Weighted clusters for the spin-1/2 Heisenberg model on the stacked breathing kagome lattice, J = (1, 0.4, 0.3)

Spins 1/2 sit on the infinite stacked breathing kagome lattice (identical layers directly above each other). Its 3D cell has three sites (A1 to A3), and A2(1,−1,0) is A2 shifted by (1,−1,0) cells. Each cell's nine bonds form three symmetry classes:
class 1, J₁ = 1: A1–A2, A1–A3, A2–A3 (in a layer, making triangles)
class 2, J₂ = 0.4: A1–A2(1,−1,0), A1–A3(0,−1,0), A2–A3(−1,0,0) (in a layer, making triangles)
class 3, J₃ = 0.3: A1–A1(0,0,1), A2–A2(0,0,1), A3–A3(0,0,1) (between layers, making chains)
H = Σ J Sᵢ·Sⱼ counts each bond once, with ħ = 1. Bound the ground-state energy per site, e.

Bounds are rounded outwards (lower ones down, upper ones up). Unless stated otherwise, gaps and percentages come from the printed numbers.

Let c₁, c₂, c₃ be the means of ⟨S·S⟩ over each class. Then e = c₁ + 0.4 c₂ + 0.3 c₃. Adding angular momenta shows 2c₂ + 2c₃ ≥ −3/2 on a four-arm star (A1, A1(0,0,1), A1(0,0,−1), A3(0,−1,0), A2(1,−1,0)), 3c₂ ≥ −3/4 on a triangle (A1, A3(0,−1,0), A2(1,−1,0)) and 3c₁ ≥ −3/4 on a triangle (A1, A2, A3). Multiplying by 0.15, 1/30 and 1/3 and summing gives e ≥ −0.5000.

Any state bounds e from above. These repeat a unit along the given cell vectors, perhaps with commuting or disjoint gates on top, so that interval arithmetic can evaluate them on the infinite lattice.
optimized unit | repeated by | e ≤
six unentangled spins | (1,0,0) (0,1,0) (0,0,2) | −0.25 + 10⁻⁶
six spins with 18 commuting gates exp(−iθSᶻSᶻ), one a bond, in local axes | (1,0,0) (0,1,0) (0,0,2) | −0.3403
one 12-site cluster | (1,0,0) (0,1,0) (0,0,4) | −0.3384
one 12-site cluster joined by four 3-site gates | (1,0,0) (0,1,0) (0,0,4) | −0.3487

For Anderson's cluster bound, spread one cell's total couplings, 3 for c₁, 1.2 for c₂ and 0.9 for c₃, over the matching terms in a cluster, to make an operator W. Averaged over its symmetry copies, ⟨W⟩ = 3e in the ground state, so e ≥ λ/3 for its lowest eigenvalue λ. The weights can be tuned, and other terms added with weights that cancel over equivalent places, since neither changes that average. These are five of 38 clusters tried with tuned weights, each the best trade-off of bound and simplicity in its size range, except IV, picked as a weaker contrast:
I, A1 with its six neighbours and one further site: A1, A2, A3, A2(1,−1,0), A3(0,−1,0), A1(0,0,1), A1(0,0,−1), A2(0,−1,0)
II, a class-1 bond with eight of its nine neighbours: A1, A2, A3, A3(0,−1,0), A2(1,−1,0), A3(−1,0,0), A1(0,0,1), A1(0,0,−1), A2(0,0,1), A2(0,0,−1)
III, a class-1 triangle with ten of its twelve neighbours: A1, A2, A3, A2(0,0,1), A2(0,0,−1), A1(0,0,1), A1(0,0,−1), A3(0,0,1), A3(0,0,−1), A1(0,1,0), A3(0,−1,0), A2(1,0,0), A2(1,−1,0)
IV, a class-1 bond with its nine neighbours and two further sites: A1, A2, A3, A3(−1,0,0), A3(0,−1,0), A1(−1,1,0), A2(1,−1,0), A3(1,−1,0), A3(−1,1,0), A1(0,0,1), A1(0,0,−1), A2(0,0,1), A2(0,0,−1)
V, a class-1 triangle with its twelve neighbours: A1, A2, A3, A1(0,0,1), A1(0,0,−1), A2(0,0,1), A2(0,0,−1), A3(0,0,1), A3(0,0,−1), A1(0,1,0), A2(1,0,0), A3(−1,0,0), A3(0,−1,0), A1(−1,1,0), A2(1,−1,0)

The table has certified lower bounds on e, with the number of free weights in brackets. The gap is from a row's best bound to the best trial state's energy, relative to that energy's magnitude, 0.3487.
cluster | sites | bonds by class | equal weights | tuned weights | added pair terms | added four-site terms | gap | seconds
I | 8 | 4+3+2 | −0.5665 | −0.4092 (5) | −0.4092 (11) | −0.4066 (45) | 17% | 0.4
II | 10 | 5+4+4 | −0.6143 | −0.4079 (7) | −0.4044 (18) | −0.4008 (141) | 15% | 6
III | 13 | 9+6+6 | −0.4425 | −0.3982 (6) | −0.3973 (15) | not run | 14% | 1
IV | 13 | 7+6+4 | −0.6302 | −0.4027 (5) | −0.4011 (13) | not run | 15% | 3
V | 15 | 9+9+6 | −0.4425 | −0.3960 (2) | none free | not run | 14% | 8
On V, tuned weights close 50% of the gap from −0.4425 and added pair terms none.

Number the sites of III from 1 to 13. Each row's terms share its weight evenly.
for | terms | equal weight | mean in a ground state of that W | tuned weight
c₁ | 1–2, 2–3 | 2/3 | −0.226 | 1.487
c₁ | 1–3 | 1/3 | −0.226 | 0.885
c₁ | 4–6, 4–8, 5–7, 5–9 | 4/3 | −0.240 | 0.419
c₁ | 6–8, 7–9 | 2/3 | −0.240 | 0.209
c₂ | 1–11, 3–10 | 0.4 | 0.000 | 0.489
c₂ | 1–13, 3–12 | 0.4 | 0.000 | 0.489
c₂ | 10–12, 11–13 | 0.4 | −0.750 | 0.222
c₃ | 1–6, 1–7, 3–8, 3–9 | 0.6 | −0.357 | 0.852
c₃ | 2–4, 2–5 | 0.3 | −0.357 | 0.048
Equal weights let c₂ be −0.750 on 10–12 but 0.000 on the equivalent 1–11. Tuning gives these two terms the weights 0.11 and 0.24, and both means become −0.189 in a mixture of the tuned W's lowest states. For total Sᶻ = 1/2, 3/2, 5/2, 7/2, 9/2, W's lowest levels are −1.1946, −1.1936, −1.1691, −1.0417, −0.8944, and no other sector goes below the least of them. With these rounded weights, interval Cholesky factorization proves W ≥ −1.1947, so e ≥ −0.3983. The table's −0.3982 comes from a separate certificate, with the weights tuned to seven decimals.

That optimum still tells apart operators that the lattice makes equivalent. Added terms equalize the sets (a), (b) and (c) in turn, each the best of up to four tried, using four of the nine further free weights.
set | added terms | mean just before its turn | weight
(a) | S·S on 1–10, 3–11 | 0.082 | 0.0081
(a) | S·S on 2–12, 2–13 | 0.034 | −0.0081
(b) | S·S on 1–4, 1–5, 3–4, 3–5 | 0.103 | −0.1291
(b) | S·S on 1–8, 1–9, 3–6, 3–7 | 0.118 | 0.1625
(b) | S·S on 2–6, 2–7, 2–8, 2–9 | 0.101 | −0.0334
(c) | S·S on 1–12, 3–13 | −0.040 | 0.0081
(c) | S·S on 2–10, 2–11 | −0.106 | −0.0081
The nine earlier weights are now 1.4225, 0.9268, 0.4034, 0.2473, 0.4887, 0.4887, 0.2226, 0.8646, 0.0354. With this rounding, W ≥ −1.1924, so e ≥ −0.3975, a gain of 0.0008. With unrounded weights, the three steps bring 12.5%, 68.8% and 18.7% of the gain. The table's −0.3973 comes from a separate certificate, with all 15 free weights tuned to seven decimals.

The best lower bound is the table's entry for V with tuned weights, whose certificate isn't printed. So −0.3960 ≤ e ≤ −0.3487, which is 0.0987 to 0.1460 below the unentangled state's −0.25. Diagonalizing 18 sites with periods (1,0,2) (1,−1,−2) (0,1,−2) gives an uncertified −0.3804.
uncertified mean | optimum of cluster V | best trial state | difference × coefficient in e
c₁ | −0.2294 | −0.2236 | 0.0058
c₂ | −0.1840 | −0.1242 | 0.0239
c₃ | −0.3096 | −0.2515 | 0.0174
The last column adds up to 0.0471, which differs from cluster V's gap of 0.0473 owing to rounding.

Retuning cluster III, without added terms, at other values of J₃ gives these bounds, beside its uncertified means:
J₃ | e ≥ | c₁ | c₂ | c₃
−0.3 | −0.3837 | −0.24 | −0.22 | 0.19
−0.1 | −0.3515 | −0.25 | −0.23 | 0.12
0.1 | −0.3515 | −0.25 | −0.23 | −0.14
0.5 | −0.4665 | −0.21 | −0.17 | −0.37
0.7 | −0.5437 | −0.20 | −0.16 | −0.40
1.1 | −0.7125 | −0.18 | −0.14 | −0.44
Used as a trial state at another J₃, the original ground state has energy e + (c₃)(J₃ − 0.3), which can't be below that row's bound. Since e ≤ −0.3487, J₃ = 1.1 gives c₃ ≥ (−0.7125 + 0.3487)/0.8 ≥ −0.455 and J₃ = −0.1 gives c₃ ≤ (−0.3515 + 0.3487)/(−0.4) ≤ 0.007.